Lower bounds from spin-reflection positivity for a C₁₂H₁₀ hydrocarbon with two squares in the Pariser–Parr–Pople model

The molecule is C₁₂H₁₀, with the SMILES C=CC(=C)C=CC1=C2C=CC2=C1. Its 12 carbons, numbered in that order, have one π orbital each, and the 13 bonds are 1–2–3–4, 5–6–…–12, 3–5, 7–12 and 8–11. The Hamiltonian is H = −Σ tᵢⱼhᵢⱼ + U Σ nᵢ↑nᵢ↓ + Σ Vᵢⱼ(nᵢ − 1)(nⱼ − 1), where hᵢⱼ = Σσ (c†ᵢσ cⱼσ + h.c.) hops along a bond. The hopping tᵢⱼ is 2.6 eV on 1–2, 3–4 and 5–6, 2.2 eV on 2–3, 3–5 and 6–7, and 2.4 eV on the other bonds, with U = 11.26 eV. The geometry is idealized as flat, with bonds of 1.4 Å, regular rings, radial bonds from the rings and 120° angles in the chains; 1–2–3–5, 2–3–5–6, 3–5–6–7 and 5–6–7–8 are trans. The last sum has each pair of atoms once. At r Å apart, Vᵢⱼ is Ohno's form U/√(1 + (Ur/14.4)²) rounded to 0.01 eV, which at the shortest distances gives 7.59 eV at 1.40 Å, 6.11 eV at 1.98 Å and 5.25 eV at 2.425 Å.

E(M) is the lowest energy of this finite lattice model with 12 π electrons and Sᶻ = M, that is, with total spin at least M. We certify these energies and the spin gap.

Bounds are rounded outwards (lower ones down, upper ones up), unless marked ≈. Differences and percentages come from the printed numbers, and errors marked < are rounded up.

Atoms 1, 3, 6, 8, 10 and 12 form one sublattice, against six in the other, and we start from half the difference, M = 0. Exchange particles and holes for the down spins, with a sign on one sublattice. A state becomes a 924×924 matrix W, indexed by the occupations a of six up electrons and b of six down holes. H acts as L(W) = TW + WT + D∘W, where T is the spinless hopping, ∘ multiplies entries, and D(a, b) = ½Σᵢⱼ Vᵢⱼ(aᵢ − bᵢ)(aⱼ − bⱼ) with Vᵢᵢ = 11.26 eV. Moving one electron from atom 1 to 2 costs D = 11.26 − 7.59 = 3.67 eV. The matrix V has no eigenvalue below 1.67 eV, so the cross term −a·Vb is minus a Gram matrix.

Replacing a Hermitian W by |W| can't raise that term and changes no other, so some lowest state has W₀ ⪰ 0 (Lieb). If W ≻ 0 and L(W) ⪰ eW, then E(0) tr(W₀W) = tr(W₀L(W)) ≥ e tr(W₀W). This matrix form of Barta's bound needs only 924×924 factorizations for 853,776 amplitudes. The Hückel levels are ±5.955, ±4.623, ±3.253, ±2.172, ±1.522 and ±0.821 eV. W = 1 has L(W) = 2T, so the lowest six give e ≈ 2×(−18.346) = −36.692 eV. The best determinant found gives −24.43185 eV and a converged Lanczos vector −26.38316 eV. Errors below are measured from the latter, as shares of the correlation energy between the two, 1.95131 eV.

The matrix exp(−βT) is a projected spin-density-wave state, and multiplying its entries by exp(−gD), a Jastrow factor, keeps it positive (β and g are in 1/eV). With tr W² = 1 and δ = 10⁻⁷ added to the diagonal, the largest e and the Rayleigh quotient bracket E(0) (a dash is below −100):

β | g = 0 | g = 0.02 | g = 0.05 | g = 0.07 | g = 0.1
0.3 | [−40, −23.4] | [−29.3, −23.2] | [−28.4, −22.5] | [−28.7, −22.0] | [−29.3, −21.0]
0.5 | [–, −24.7] | [−76, −25.0] | [−29.8, −25.1] | [−27.5, −25.0] | [−28.1, −24.5]
0.7 | [–, −24.7] | [–, −25.3] | [−45, −25.80] | [−30.2, −25.88] | [−28.1, −25.68]
1.5 | [–, −24.2] | [–, −25.0] | [−77, −25.85] | [−54, −26.12] | [−40, −26.21]
3 | [–, −24.0] | [–, −24.9] | [−97, −25.75] | [−83, −26.05] | [−74, −26.16]
10 | [–, −24.0] | [–, −24.9] | [–, −25.75] | [–, −26.04] | [–, −26.16]

The best lower bound here, at β = 0.5 and g = 0.07, errs by 57%, and the best upper bound, at β = 1.5 and g = 0.1, by 8.9%. The latter state's own lower bound is worse than that of W = 1. Lanczos vectors grown from W = 1 needn't be positive, so δ is tuned for their lower bounds.

steps | least eigenvalue of W | δ | E(0) ≥ | error | E(0) ≤ | error
4 | −0.04 | 0.1 | −31.60 | 267% | −20.624 | 295%
8 | −0.01 | 0.1 | −28.01 | 83% | −25.435 | 49%
12 | −0.01 | 0.1 | −30.69 | 221% | −26.315 | 3.5%
16 | −0.004 | 0.1 | −31.34 | 254% | −26.3791 | 0.21%
24 | −6×10⁻⁵ | 3×10⁻⁴ | −27.81 | 73% | −26.38314 | 0.0010%
32 | −5×10⁻⁶ | 3×10⁻⁵ | −26.61 | 12% | −26.38316 | <0.0006%

After 99 Lanczos steps, W's eigenvalues begin 0.907, 0.200, 0.184, 0.162 and 0.143, and 58 of the 924 are below 10⁻⁷. With δ = 10⁻⁹ it proves −26.38318 ≤ E(0) ≤ −26.38316 eV, in 8.2 s. Other sectors go the same way.

M | size of W | free electrons | E(M) ≥ | E(M) ≤ | E(M) − E(M − 1)
0 | 924 | −36.692 | −26.3832 | −26.3831 | –
1 | 792 | −35.050 | −25.0436 | −25.0435 | [1.3395, 1.3397]
2 | 495 | −32.006 | −22.6214 | −22.6213 | [2.4221, 2.4223]
3 | 220 | −27.662 | −19.4774 | −19.4773 | [3.1439, 3.1441]
4 | 66 | −21.156 | −14.8979 | −14.8978 | [4.5794, 4.5796]
5 | 12 | −11.910 | −8.5227 | −8.5226 | [6.3751, 6.3753]
6 | 1 | 0.000 | 0.0000 | 0.0000 | [8.5226, 8.5227]

So the ground state is a singlet, and the lowest state of higher spin is 1.3395 to 1.3397 eV above it, against 1.642 eV for free electrons.